Anticommuting sets for a cluster–Ising model on the complete bipartite graph of 3 + 3 sites

Each site has a spin ½ with Pauli matrices X, Y, Z, and a string is a product of these. Enclose the lowest eigenvalue E₀ of
  (a) H = −X₁Z₄Z₅Z₆ − X₂Z₄Z₅Z₆ − X₃Z₄Z₅Z₆ − Z₁Z₂Z₃X₄ − Z₁Z₂Z₃X₅ − Z₁Z₂Z₃X₆ − Y₁Y₄ − Y₁Y₅ − Y₁Y₆ − Y₂Y₄ − Y₂Y₅ − Y₂Y₆ − Y₃Y₄ − Y₃Y₅ − Y₃Y₆
  (b) H = −X₁Z₄Z₅Z₆ − X₂Z₄Z₅Z₆ − X₃Z₄Z₅Z₆ − Z₁Z₂Z₃X₄ − Z₁Z₂Z₃X₅ − Z₁Z₂Z₃X₆ − Z₁Z₄ − Z₁Z₅ − Z₁Z₆ − Z₂Z₄ − Z₂Z₅ − Z₂Z₆ − Z₃Z₄ − Z₃Z₅ − Z₃Z₆

Bounds are rounded outwards (lower ones down, upper ones up). Percentages come from the rounded numbers as printed.

(a) Giving each term its own lowest eigenvalue, E₀ ≥ −15. These terms anticommute:
  X₁Z₄Z₅Z₆ with Y₂Y₄, Y₂Y₅, Y₂Y₆, Y₃Y₄, Y₃Y₅, Y₃Y₆
  X₂Z₄Z₅Z₆ with Y₁Y₄, Y₁Y₅, Y₁Y₆, Y₃Y₄, Y₃Y₅, Y₃Y₆
  X₃Z₄Z₅Z₆ with Y₁Y₄, Y₁Y₅, Y₁Y₆, Y₂Y₄, Y₂Y₅, Y₂Y₆
  Z₁Z₂Z₃X₄ with Y₁Y₅, Y₁Y₆, Y₂Y₅, Y₂Y₆, Y₃Y₅, Y₃Y₆
  Z₁Z₂Z₃X₅ with Y₁Y₄, Y₁Y₆, Y₂Y₄, Y₂Y₆, Y₃Y₄, Y₃Y₆
  Z₁Z₂Z₃X₆ with Y₁Y₄, Y₁Y₅, Y₂Y₄, Y₂Y₅, Y₃Y₄, Y₃Y₅
A sum Σ aP of mutually anticommuting strings squares to Σ a², so it is at least −√(Σ a²). Splitting the terms into such groups,
  −Z₁Z₂Z₃X₄ − Y₁Y₅ ≥ −√(1 + 1) = −√2
  −Y₂Y₄ − Z₁Z₂Z₃X₆ ≥ −√(1 + 1) = −√2
  −Z₁Z₂Z₃X₅ − Y₁Y₆ ≥ −√(1 + 1) = −√2
  −Y₂Y₅ − X₁Z₄Z₅Z₆ ≥ −√(1 + 1) = −√2
  −X₂Z₄Z₅Z₆ − Y₃Y₆ ≥ −√(1 + 1) = −√2
  −X₃Z₄Z₅Z₆ − Y₂Y₆ ≥ −√(1 + 1) = −√2
  −Y₁Y₄ − Y₃Y₄ − Y₃Y₅ ≥ −3 (term by term)
and E₀ ≥ −3 − 6√2 ≥ −11.4853.

Putting a = ⟨P⟩ gives Σ⟨P⟩² ≤ 1 on any such set. These inequalities can be added with weights, even where the sets overlap. The weighted sets
  1 × {Z₁Z₂Z₃X₅, Y₂Y₄}
  2 × {Z₁Z₂Z₃X₅, Y₃Y₄}
  2 × {Z₁Z₂Z₃X₄, Y₁Y₅}
  1 × {Z₁Z₂Z₃X₄, Y₂Y₅}
  2 × {Z₁Z₂Z₃X₆, Y₁Y₄}
  1 × {Z₁Z₂Z₃X₆, Y₂Y₄}
  1 × {X₁Z₄Z₅Z₆, Y₂Y₅}
  2 × {X₁Z₄Z₅Z₆, Y₃Y₅}
  1 × {X₂Z₄Z₅Z₆, Y₁Y₆}
  1 × {X₃Z₄Z₅Z₆, Y₁Y₆}
  2 × {X₃Z₄Z₅Z₆, Y₂Y₆}
  2 × {X₂Z₄Z₅Z₆, Y₃Y₆}
add up to 3⟨X₁Z₄Z₅Z₆⟩² + 3⟨X₂Z₄Z₅Z₆⟩² + 3⟨X₃Z₄Z₅Z₆⟩² + 3⟨Z₁Z₂Z₃X₄⟩² + 3⟨Z₁Z₂Z₃X₅⟩² + 3⟨Z₁Z₂Z₃X₆⟩² + 2⟨Y₁Y₄⟩² + 2⟨Y₁Y₅⟩² + 2⟨Y₁Y₆⟩² + 2⟨Y₂Y₄⟩² + 2⟨Y₂Y₅⟩² + 2⟨Y₂Y₆⟩² + 2⟨Y₃Y₄⟩² + 2⟨Y₃Y₅⟩² + 2⟨Y₃Y₆⟩² ≤ 18. By Cauchy–Schwarz, with each squared coupling divided by its coefficient in that sum,
  ⟨H⟩² ≤ 18·(1/3 + 1/3 + 1/3 + 1/3 + 1/3 + 1/3 + 1/2 + 1/2 + 1/2 + 1/2 + 1/2 + 1/2 + 1/2 + 1/2 + 1/2) = 117,
so E₀ ≥ −3√13 ≥ −10.8167.

For an upper bound, take the uniform mixture with Y₂Y₄ = Y₃Y₄ = Y₂Y₅ = Y₁Y₆ = Y₃Y₆ = 1. Only products of the fixed strings have nonzero means, so ⟨X₁Z₄Z₅Z₆⟩ = ⟨X₂Z₄Z₅Z₆⟩ = ⟨X₃Z₄Z₅Z₆⟩ = ⟨Z₁Z₂Z₃X₄⟩ = ⟨Z₁Z₂Z₃X₅⟩ = ⟨Z₁Z₂Z₃X₆⟩ = 0, ⟨Y₁Y₄⟩ = ⟨Y₁Y₅⟩ = ⟨Y₂Y₆⟩ = ⟨Y₃Y₅⟩ = 1. This gives ⟨H⟩ = −1 − 1 − 1 − 1 − 1 − 1 − 1 − 1 − 1 = −9.

Hence −10.8167 ≤ E₀ ≤ −9, a gap of 20% of the trial energy's depth below the spectrum's mean (at 0). Numerically (uncertified) E₀ ≈ −9.6418, so the lower bound has 65% of the slack. In the numerical ground state the sets have Σ⟨P⟩² ≈ 0.88, 0.88, 0.88, 0.88, 0.88, 0.88, 0.88, 0.88, 0.88, 0.88, 0.88, 0.88. Equality in the bound would need, among other things, ⟨X₁Z₄Z₅Z₆⟩ ≈ 0.55, ⟨X₂Z₄Z₅Z₆⟩ ≈ 0.55 and ⟨X₃Z₄Z₅Z₆⟩ ≈ 0.55, where that state has 0.26, 0.26 and 0.26.

(b) Term by term, E₀ ≥ −15. These terms anticommute:
  X₁Z₄Z₅Z₆ with Z₁Z₄, Z₁Z₅, Z₁Z₆
  X₂Z₄Z₅Z₆ with Z₂Z₄, Z₂Z₅, Z₂Z₆
  X₃Z₄Z₅Z₆ with Z₃Z₄, Z₃Z₅, Z₃Z₆
  Z₁Z₂Z₃X₄ with Z₁Z₄, Z₂Z₄, Z₃Z₄
  Z₁Z₂Z₃X₅ with Z₁Z₅, Z₂Z₅, Z₃Z₅
  Z₁Z₂Z₃X₆ with Z₁Z₆, Z₂Z₆, Z₃Z₆
Grouping the terms,
  −Z₁Z₂Z₃X₄ − Z₁Z₄ ≥ −√(1 + 1) = −√2
  −Z₁Z₂Z₃X₅ − Z₁Z₅ ≥ −√(1 + 1) = −√2
  −Z₂Z₅ − X₂Z₄Z₅Z₆ ≥ −√(1 + 1) = −√2
  −Z₁Z₂Z₃X₆ − Z₂Z₆ ≥ −√(1 + 1) = −√2
  −Z₁Z₆ − X₁Z₄Z₅Z₆ ≥ −√(1 + 1) = −√2
  −Z₃Z₆ − X₃Z₄Z₅Z₆ ≥ −√(1 + 1) = −√2
  −Z₂Z₄ − Z₃Z₄ − Z₃Z₅ ≥ −3 (term by term)
and E₀ ≥ −3 − 6√2 ≥ −11.4853.

The weighted sets
  1 × {Z₁Z₂Z₃X₄, Z₂Z₄}
  2 × {Z₁Z₂Z₃X₄, Z₃Z₄}
  1 × {Z₁Z₂Z₃X₅, Z₁Z₅}
  2 × {Z₁Z₂Z₃X₅, Z₂Z₅}
  2 × {Z₁Z₂Z₃X₆, Z₁Z₆}
  1 × {Z₁Z₂Z₃X₆, Z₃Z₆}
  2 × {X₁Z₄Z₅Z₆, Z₁Z₄}
  1 × {X₁Z₄Z₅Z₆, Z₁Z₅}
  1 × {X₂Z₄Z₅Z₆, Z₂Z₄}
  2 × {X₂Z₄Z₅Z₆, Z₂Z₆}
  2 × {X₃Z₄Z₅Z₆, Z₃Z₅}
  1 × {X₃Z₄Z₅Z₆, Z₃Z₆}
add up to 3⟨X₁Z₄Z₅Z₆⟩² + 3⟨X₂Z₄Z₅Z₆⟩² + 3⟨X₃Z₄Z₅Z₆⟩² + 3⟨Z₁Z₂Z₃X₄⟩² + 3⟨Z₁Z₂Z₃X₅⟩² + 3⟨Z₁Z₂Z₃X₆⟩² + 2⟨Z₁Z₄⟩² + 2⟨Z₁Z₅⟩² + 2⟨Z₁Z₆⟩² + 2⟨Z₂Z₄⟩² + 2⟨Z₂Z₅⟩² + 2⟨Z₂Z₆⟩² + 2⟨Z₃Z₄⟩² + 2⟨Z₃Z₅⟩² + 2⟨Z₃Z₆⟩² ≤ 18. By Cauchy–Schwarz,
  ⟨H⟩² ≤ 18·(1/3 + 1/3 + 1/3 + 1/3 + 1/3 + 1/3 + 1/2 + 1/2 + 1/2 + 1/2 + 1/2 + 1/2 + 1/2 + 1/2 + 1/2) = 117,
so E₀ ≥ −3√13 ≥ −10.8167.

For an upper bound, take these blocks side by side (unnormalized, with Z = 1 on ↑):
  |↑↓↓⟩ + |↓↑↓⟩ + |↓↓↑⟩ − 7|↓↓↓⟩ on sites 1, 4 and 6, with ⟨Z₁⟩ = ⟨Z₄⟩ = ⟨Z₆⟩ = −25/26, ⟨Z₁X₄⟩ = ⟨Z₁X₆⟩ = 7/26, ⟨Z₁Z₄⟩ = ⟨Z₁Z₆⟩ = ⟨Z₄Z₆⟩ = 12/13, ⟨X₁Z₄Z₆⟩ = −7/26
  |↑↓↓⟩ + |↓↑↓⟩ + |↓↓↑⟩ − 7|↓↓↓⟩ on sites 2, 3 and 5, with ⟨Z₂⟩ = ⟨Z₃⟩ = ⟨Z₅⟩ = −25/26, ⟨X₂Z₅⟩ = ⟨X₃Z₅⟩ = 7/26, ⟨Z₂Z₃⟩ = ⟨Z₂Z₅⟩ = ⟨Z₃Z₅⟩ = 12/13, ⟨Z₂Z₃X₅⟩ = −7/26
A term's mean is the product of its parts' means in the blocks. This gives ⟨H⟩ = −(−7/26)·(−25/26) − (7/26)·(12/13) − (7/26)·(12/13) − (7/26)·(12/13) − (−25/26)·(−7/26) − (7/26)·(12/13) − 12/13 − (−25/26)·(−25/26) − 12/13 − (−25/26)·(−25/26) − 12/13 − (−25/26)·(−25/26) − (−25/26)·(−25/26) − 12/13 − (−25/26)·(−25/26) = −511/52 ≤ −9.8269.

Hence −10.8167 ≤ E₀ ≤ −9.8269, a gap of 10% of the trial energy's depth below the spectrum's mean (at 0). Numerically E₀ ≈ −10.0330, so the lower bound has 79% of the slack. In the ground state the sets have Σ⟨P⟩² ≈ 0.89, 0.89, 0.89, 0.89, 0.89, 0.89, 0.89, 0.89, 0.89, 0.89, 0.89, 0.89. Equality in the bound would need, among other things, ⟨X₁Z₄Z₅Z₆⟩ ≈ 0.55, ⟨X₂Z₄Z₅Z₆⟩ ≈ 0.55 and ⟨X₃Z₄Z₅Z₆⟩ ≈ 0.55, where that state has 0.36, 0.36 and 0.36.